Blume–Capel model on the honeycomb lattice, with J₁, J₂, J₃, J₄ and D

The infinite honeycomb lattice consists of the integer points (x, y) with x − y not divisible by 3, with metric R² = x² + xy + y². Each site has a spin S = 0 or ±1, and H = Σ J SᵢSⱼ + Σ D Sᵢ², counting each pair once, with couplings labelled by symmetry class.

class | R² | example | pairs per site
1 | 1 | (1,0) to (0,1) | 3/2
2 | 3 | (2,0) to (0,1) | 3
3 | 4 | (−1,0) to (1,0) | 3/2
4 | 7 | (−2,0) to (0,1) | 3

Bound the ground-state energy per site, E₀, for (J₁, J₂, J₃, J₄, D) = (−6, −1, 2, −1, 4), (−3, 1, 1, −1, 4) and (−3, 1, 1, 1, 1).

With spatial averages Q = ⟨S²⟩ and C = ⟨SᵢSⱼ⟩, the energy per site is E = (3/2)J₁C₁ + 3J₂C₂ + (3/2)J₃C₃ + 3J₄C₄ + DQ. An inequality that holds in every state of a small cluster can be averaged over all the cluster's symmetry images. That makes it a linear constraint on these moments in any configuration, periodic or not. Below, a, b, c, … are the values on a cluster's sites, in order, and brackets give the classes of their pairs. Each step adds a constraint that the last optimum violates, and minimizes E again. The steps were picked from a wider search, with the final certificate known.

For (−6, −1, 2, −1, 4), E = 4Q − 9C₁ − 3C₂ + 3C₃ − 3C₄. Term by term, E ≥ −18 at the moments (Q, C₁, C₂, C₃, C₄) = (0, 1, 1, −1, 1).
On the pair a (1,0), b (0,1) [in class 1], the integer N = b−a has ⟨N⟩ = 0 and ⟨N²⟩ = 2Q − 2C₁, so N(N−1) ≥ 0 gives L₁ = Q − C₁ ≥ 0. It was −1 at the last optimum; now linear programming gives E ≥ −14 at (1, 1, 1, −1, 1).
On the right triangle a (−1,0), b (1,0), c (0,1) [bc in class 1; ac in 2; ab in 3], (3c−a−2b)(3c−a−2b−1) ≥ 0 gives L₂ = 7Q − 6C₁ − 3C₂ + 2C₃ ≥ 0. It was −4; now E ≥ −10 at (1, 1, −1/3, −1, 1).
On (1,0), (2,0), (0,1) [ab, ac in 1; bc in 2], (2a−b−c)(2a−b−c−1) ≥ 0 gives L₃ = 3Q − 4C₁ + C₂ ≥ 0. It was −4/3; now E ≥ −28/3 at (1, 7/9, 1/9, −1, 1).
On (−1,0), (1,0), (0,2) [bc in 2; ab in 3; ac in 4], (3c−2a−b)(3c−2a−b−1) ≥ 0 gives L₄ = 7Q − 3C₂ + 2C₃ − 6C₄ ≥ 0. It was −4/3; now E ≥ −26/3 at (1, 7/9, 1/9, −1, 7/9).
On (1,0), (3,1), (0,2) [ac in 2; ab, bc in 4], −ab + ac − bc ≥ −1 in all 3³ states, so L₅ = 1 + C₂ − 2C₄ ≥ 0. It was −4/9; now E ≥ −8 at (1, 1, 1, 1, 1).
The certificate is E + 8 = (3/2)L₂ + (3/2)L₅ + (13/2)(1 − Q), in which no term is negative. From above, a search of periodic cells suggests S = −1 everywhere. Per cell SᵢSⱼ sums to 3 over 3, 6 over 6, 3 over 3 and 6 over 6 pairs, which matches the optimum, so E₀ = −8.
Relative to the ordering energy (a uniformly random configuration’s energy minus this one’s), 8/3 + 8 = 32/3, the gap went 94%, 56%, 19%, 13%, 6.3%, 0, and dropping one constraint reopens it to 38% (L₂) or 6.3% (L₅). For general couplings the multipliers are 3J₃/4 on L₂, (12J₂ + 9J₃)/4 on L₅, (21J₃ − 4D)/4 on (1 − Q), (−3J₁ − 9J₃)/2 on (1 − C₁) and (−12J₂ − 9J₃ − 6J₄)/2 on (1 − C₄). Varying J₄ alone, the proof holds for J₄ ≤ −1.

For (−3, 1, 1, −1, 4), E = 4Q − (9/2)C₁ + 3C₂ + (3/2)C₃ − 3C₄. With L₁ to L₅, E ≥ −27/8 at (0, −1/4, −1, −1, 0).
On the sites of L₅, (a−2b+c)(a−2b+c−1) ≥ 0 gives L₆ = 3Q + C₂ − 4C₄ ≥ 0. It was −1; now E ≥ −19/6 at (1/3, 0, −1, −1, 0).
On (−1,0), (1,0) [in class 3], a² + b² + 2ab ≥ 0 in all 3² states, so L₇ = Q + C₃ ≥ 0. It was −2/3; now E ≥ −11/4 at (1, 1/2, −1, −1, 0).
On the parallelogram a (1,0), b (2,0), c (−1,1), d (0,1) [ab, ad, cd in 1; ac, bd in 2; bc in 4], N = b+d−a−c has ⟨N⟩ = 0 and ⟨N²⟩ = 4Q − 6C₁ + 4C₂ − 2C₄, so N(N−1) ≥ 0 gives L₈ = 2Q − 3C₁ + 2C₂ − C₄ ≥ 0. It was −3/2; now E ≥ −3/2 at (1, 2/3, 1/3, −1, 2/3).
On the sites of L₄, ab − ac − bc ≥ −1 in all 3³ states, so L₉ = 1 − C₂ + C₃ − C₄ ≥ 0. It was −1; now E ≥ −1 at (7/11, 7/33, −1/11, −7/11, 5/11).
The certificate is E + 1 = (1/2)L₅ + L₇ + (3/2)L₈ + (1/2)L₉. Take S = −1 where x − y ≡ 1, 2 mod 6; otherwise S = +1 (4-site cell). Per cell SᵢSⱼ sums to 2 over 6, −4 over 12, −6 over 6 and 4 over 12 pairs, and the moments are (1, 1/3, −1/3, −1, 1/3), so E₀ = −1.
Relative to the ordering energy, 8/3 + 1 = 11/3, the gap went 65%, 59%, 48%, 14%, 0, and dropping one constraint reopens it to 11% (L₅), 13% (L₇), 48% (L₈) or 14% (L₉). The simpler choice of S = 0 everywhere has moments (0, 0, 0, 0, 0), so the certificate's nonzero terms are L₅ = 1 and L₉ = 1, and it lies (1/2)·1 + (1/2)·1 = 1 above the lower bound.

For (−3, 1, 1, 1, 1), E = Q − (9/2)C₁ + 3C₂ + (3/2)C₃ + 3C₄. With L₁ to L₉, E ≥ −8 at (1, 3/5, −3/5, −1, −1).
On the sites of L₅, ab + ac + bc ≥ −1 in all 3³ states, so L₁₀ = 1 + C₂ + 2C₄ ≥ 0. It was −8/5; now E ≥ −38/7 at (1, 5/7, −1/7, −1, −3/7).
On the centred triangle a (1,−1), b (1,0), c (2,0), d (0,1) [ab, bc, bd in 1; ac, ad, cd in 2], 2b² − 2ab + ac + ad − 2bc − 2bd + cd ≥ −1 in all 3⁴ states, so L₁₁ = 1 + 2Q − 6C₁ + 3C₂ ≥ 0. It was −12/7; now E ≥ −9/2 at (1, 2/3, 1/3, −1, −2/3).
On a (1,−1), b (1,0), c (2,0), d (−1,1), e (0,2), add these lines, whose means follow the arrows:
  −(ab + bc) → −2C₁
  ac + de − (bd + be) → 0, in class 2
  ad + ce → 2C₃
  ae + cd → 2C₄
Over 3⁵ states the least sum is −2, so L₁₂ = 1 − C₁ + C₃ + C₄ ≥ 0. It was −4/3; now E ≥ −7/2 at (1, 0, −1, −1, 0).
On (2,0), (0,1), (1,2) [all pairs in class 2], ab + ac + bc ≥ −1 in all 3³ states, so L₁₃ = 1 + 3C₂ ≥ 0. It was −2; now E ≥ −3 at (1/2, 1/6, −1/3, −1/2, −1/3).
The certificate is E + 3 = (3/4)L₁₀ + (1/2)L₁₁ + (3/2)L₁₂ + (1/4)L₁₃. Take S = −1 where y ≡ 0, 1 mod 4; otherwise S = +1 (8-site cell). Per cell SᵢSⱼ sums to 4 over 12, −8 over 24, −4 over 12 and −8 over 24 pairs, and the moments are (1, 1/3, −1/3, −1/3, −1/3), so E₀ = −3.
Relative to the ordering energy, 2/3 + 3 = 11/3, the gap went 136%, 66%, 41%, 14%, 0, and dropping one constraint reopens it to 27% (L₁₀), 19% (L₁₁), 41% (L₁₂) or 14% (L₁₃). The simpler choice of S = −1 where x − y ≡ 1, 2 mod 6; otherwise S = +1 (4-site cell) has moments (1, 1/3, −1/3, −1, 1/3), so the certificate's nonzero term is L₁₀ = 4/3, and it lies (3/4)·(4/3) = 1 above the lower bound.

The searches whose results were kept took 0.1 s, with candidate clusters and inequalities already listed.